Is there a gap in a qubit chain with the moves 0101 ↔ 1001 and 0111 ↔ 1101?

Each site of an infinite chain has the states |0⟩, |1⟩, and H = Σhᵢ, where hᵢ acts on 4 consecutive sites as P₁ + P₂ + P₃, with orthogonal projectors on
P₁: 3|0101⟩ − |1001⟩
P₂: 3|0111⟩ − 2|1101⟩
P₃: the span of |0010⟩, |1100⟩, |1111⟩
Bound Δ, the infimum of the positive spectrum over all finite defects and domain walls between zero-energy states.

All bounds are rounded outwards (lower ones down, upper ones up). The percentage width comes from the printed bounds.

The moves conserve the count N(1). Up to period 3, the repeating pattern on which no term acts is 0.

Upper bounds. H maps a finite defect in such patterns only to other shapes and positions of it, and any positive level among these is at least Δ. A search of hundreds of defects for low levels gave these examples:
- …000 101 000… and …000 1001 000… form a closed class, which stays in place. On it 10H = [[19,−3], [−3,21]]. Here the lowest level is (20 − √10)/10 ≤ 1.684.
- …000 1 000… cannot move. On it H = 1.
- …000 111 000… and …000 1101 000… form a closed class, which stays in place. On it 13H = [[22,−6], [−6,4]]. Here the lowest level is (13 − 3√13)/13 ≤ 0.167950.

On 5 sites, h₁+h₂ splits the strings on which it acts into connected classes:
00010 (and 5 more with this spectrum): 1
00101 01001: [[19,−3], [−3,1]]/10, characteristic polynomial 10x² − 20x + 1, eigenvalues (10 − 3√10)/10, (10 + 3√10)/10
00111 01101 (and 3 more with this spectrum): [[9,−6], [−6,4]]/13, eigenvalues 0, 1
01010 10010 (and 1 more with this spectrum): [[9,−3], [−3,11]]/10, characteristic polynomial 10x² − 20x + 9, eigenvalues (10 − √10)/10, (10 + √10)/10
01111 11011: [[22,−6], [−6,4]]/13, characteristic polynomial 13x² − 26x + 4, eigenvalues (13 − 3√13)/13, (13 + 3√13)/13
11111: 2

On 7 sites, h₁+h₂+h₃+h₄ has these lowest classes:
0001111 0011011 (and 5 more with this spectrum): [[22,−6], [−6,4]]/13, characteristic polynomial 13x² − 26x + 4, eigenvalues (13 − 3√13)/13, (13 + 3√13)/13
0010110 0100110: [[19,−3], [−3,1]]/10, characteristic polynomial 10x² − 20x + 1, eigenvalues (10 − 3√10)/10, (10 + 3√10)/10
the 12 strings connected to 0010111: eigenvalues 0.00170, 0.226, 0.464, 0.572, …
the 9 strings connected to 0011111: eigenvalues 0.303, 0.485, 0.770, 1.27, …
0101011 0110011 1001011 1010011: [[18,−3,−3,0], [−3,11,0,0], [−3,0,20,−3], [0,0,−3,1]]/10, characteristic polynomial 500x⁴ − 2500x³ + 4000x² − 2090x + 99, eigenvalues 0.0525, 0.979, 1.70, 2.27
0101110 0111010 1001110 1011010 1101010 1110010: [[207,−60,−39,0,0,0], [−60,130,0,0,−60,0], [−39,0,103,−60,0,0], [0,0,−60,40,0,0], [0,−60,0,0,157,−39], [0,0,0,0,−39,273]]/130, eigenvalues 0.00955, 0.481, 0.986, 1.36, …
0101111 0111011 1001111 1011011 1101011 1110011: [[337,−60,−39,0,0,0], [−60,130,0,0,−60,0], [−39,0,233,−60,0,0], [0,0,−60,40,0,0], [0,−60,0,0,157,−39], [0,0,0,0,−39,143]]/130, eigenvalues 0.173, 0.507, 1.03, 1.62, …

Lower bounds. Let εₘ be the least nonzero level of m consecutive terms with open ends. Terms more than 3 apart commute, so their products are ≥ 0, and ‖h‖ ≤ 1. Squaring the block and adding its translates, as Knabe did, then gives Δ ≥ (mεₘ − 3²)/(m − 3), which no length below makes positive. More flexibly, a semidefinite program makes Σᵢⱼhᵢhⱼ/(m − |i − j|) − γΣhᵢ/m + Y⊗1 − 1⊗Y ≥ 0 on the block, where Y acts on the excited states of m − 1 terms, within each class of strings that they connect. Over all translates Y cancels and only distant products are missing, so H² ≥ γH and Δ ≥ γ.
m | largest matrix | εₘ ≥ | in the class of | unknowns in Y | γ | seconds
4 | 12 | 0.00170 | 0010111 | 84 | fails (≈ −0.25) | 0.06
5 | 21 | 0.00170 | 00101110 | 297 | 0.112 | 0.4
6 | 39 | 0.0380 | 000101110 | 999 | 0.167949 | 1
7 | 72 | 0.0387 | 0000111110 | – | not run | 0.09
8 | 135 | 0.1679 | 00000001111 | – | not run | 0.2
9 | 256 | 0.1679 | 000000001111 | – | not run | 0.4

What mattered at m = 6. Each version of that inequality is limited by a worst block state (uncertified), whose products at distance 0, 1, … add up to about the best γ, in units of its energy. With Y = 0 it has 16, 22, 22, 28, 6, 6% of its energy on successive terms (averaged over degenerate states), whereas Y forces equal shares.
version | % of its energy in the leading parts of h | products by distance | γ
Y = 0 | P₂: 50, P₃: 50 | 1.000, ≈0, −1.248, ≈0, ≈0, ≈0 | none
no products beyond distance 3 | P₂: 42, P₃: 32, P₁: 26 | 1.000, −0.181, −0.323, −0.380 | 0.116
full | P₂: 50, P₃: 50 | 1.000, ≈0, −0.832, ≈0, ≈0, ≈0 | 0.167949

So 0.167949 ≤ Δ ≤ 0.167950, a width of under 0.001% of the upper bound.